Rydberg blockade on a 36-site patch of the triangular lattice, at detuning Δ = 6

36 atoms sit on a triangular grid of spacing 1 (dots are empty):
 .   .   .   .   .   1   .   .
   .   .   .   2   3   .   .   .
 .   .   .   4   5   6   .   7
   .   .   8   9  10  11  12  13
 .  14   .  15  16  17  18  19
  20  21  22  23  24  25   .   .
26  27  28  29  30  31  32   .
   .  33  34  35  36   .   .   .
A radius of 1.3 blockades 78 pairs. No such pair may be doubly excited. In units of half the Rabi frequency, H = −Σ σˣᵢ − Δk on the allowed configurations, where k counts excited atoms and Δ = 6. Bound the lowest energy E₀.

Bounds, including those on Hψ/ψ, ⟨k⟩ and the cliques' levels, are rounded outwards (lower ones down, upper ones up). Widths come from the printed bounds.

Keeping the blockade only inside the cliques {1,3}, {2,4,5}, {6,10,11}, {7,13}, {8,9,15}, {12,18,19}, {14,21}, {16,17,24}, {20,26,27}, {22,23,29}, {25,31,32}, {28,33,34}, {30,35,36} enlarges the space, which can only lower the energy. Each clique is then a superatom whose drive grows as √size, with lowest level −(6 + √(36 + 4×3))/2 > −6.465 and −(6 + √(36 + 4×2))/2 > −6.317, so E₀ ≥ −10×6.465 − 3×6.317 = −83.601. Keeping it inside the larger parts {1…18} and {19…36}, with 2110 and 1754 states, certified diagonalization gives E₀ ≥ −49.454 − 49.299 = −98.753.

Off-diagonal elements are ≤ 0, so E₀ ≥ min Hψ/ψ for any ψ > 0 (Barta). The N(k) configurations with k excitations leave at most F(k) atoms free to be excited. Take ψ = 2.1ᵏ. Then Hψ/ψ (last column) is lowest for an excited set that leaves the most free:
k | N | F | −k/2.1 − 6k − 2.1F ≥
0 | 1 | 36 | −75.6
1 | 36 | 34 | −77.88
2 | 552 | 31 | −78.06
3 | 4743 | 29 | −80.33
4 | 25,303 | 26 | −80.51
5 | 87,863 | 24 | −82.79
6 | 202,874 | 21 | −82.96
7 | 313,475 | 18 | −83.14
8 | 322,872 | 15 | −83.31
9 | 218,784 | 12 | −83.49
10 | 95,137 | 9 | −83.67
11 | 25,344 | 6 | −83.84
12 | 3748 | 3 | −84.02
13 | 235 | 0 | −84.2
So this ψ gives E₀ ≥ −84.20. From above, ψ = 7.2ᵏ weights the rows by N×51.84ᵏ, mostly k = 11 (3.0%), k = 12 (22.8%) and k = 13 (74.0%). The unrounded weights give ⟨k⟩ ≥ 12.7059, so E₀ ≤ −(6 + 2/7.2)⟨k⟩ ≤ −79.76.

Now let ψ be any function of k. Barta gives E₀ ≥ −84.04 if every ratio r(k) = ψ(k+1)/ψ(k) has F(k)r(k) ≤ 84.04 − 6k − k/r(k−1). Rounding each down:
  r(0) = 84.04/36 → 2.334
  r(1) = (84.04 − 6 − 1/2.334)/34 → 2.282
  r(2) = (84.04 − 12 − 2/2.282)/31 → 2.295
  r(3) = (84.04 − 18 − 3/2.295)/29 → 2.232
  r(4) = (84.04 − 24 − 4/2.232)/26 → 2.24
  r(5) = (84.04 − 30 − 5/2.24)/24 → 2.158
  r(6) = (84.04 − 36 − 6/2.158)/21 → 2.155
  r(7) = (84.04 − 42 − 7/2.155)/18 → 2.155
  r(8) = (84.04 − 48 − 8/2.155)/15 → 2.155
  r(9) = (84.04 − 54 − 9/2.155)/12 → 2.155
  r(10) = (84.04 − 60 − 10/2.155)/9 → 2.155
  r(11) = (84.04 − 66 − 11/2.155)/6 → 2.155
  r(12) = (84.04 − 72 − 12/2.155)/3 → 2.157
and finally 84.04 − 78 − 13/2.157 ≈ 0.013 ≥ 0. This is a tridiagonal eigenproblem with squared off-diagonals (k+1)F(k) = 36, 68, 93, 116, 130, 144, 147, 144, 135, 120, 99, 72, 39. Rayleigh's upper bound replaces F(k) by its mean (k+1)N(k+1)/N(k), giving 36, 61.3, 77.3, 85.4, 86.8, 83.1, 75.7, 65.9, 54.9, 43.5, 32.2, 21.3, 10.6.

Barta's and Rayleigh's bounds, each optimized separately, with parameters counted after symmetry and widths relative to the 1.76 that driving provably gains below −78:
  ψ(k), from the two tridiagonal eigenvalues (13 parameters): [−84.04, −79.76], 243%
The cliques do better from below, and narrow that to [−83.601, −79.76], 218%.

Elsewhere ψ(k) gives [−7.97, −7.17] at Δ = −4, [−22.44, −17.04] at Δ = 0, [−39.00, −31.39] at Δ = 2 and [−261.94, −260.52] at Δ = 20. For large Δ the ends approach −13Δ − 39/Δ and −13Δ − 10.6/Δ.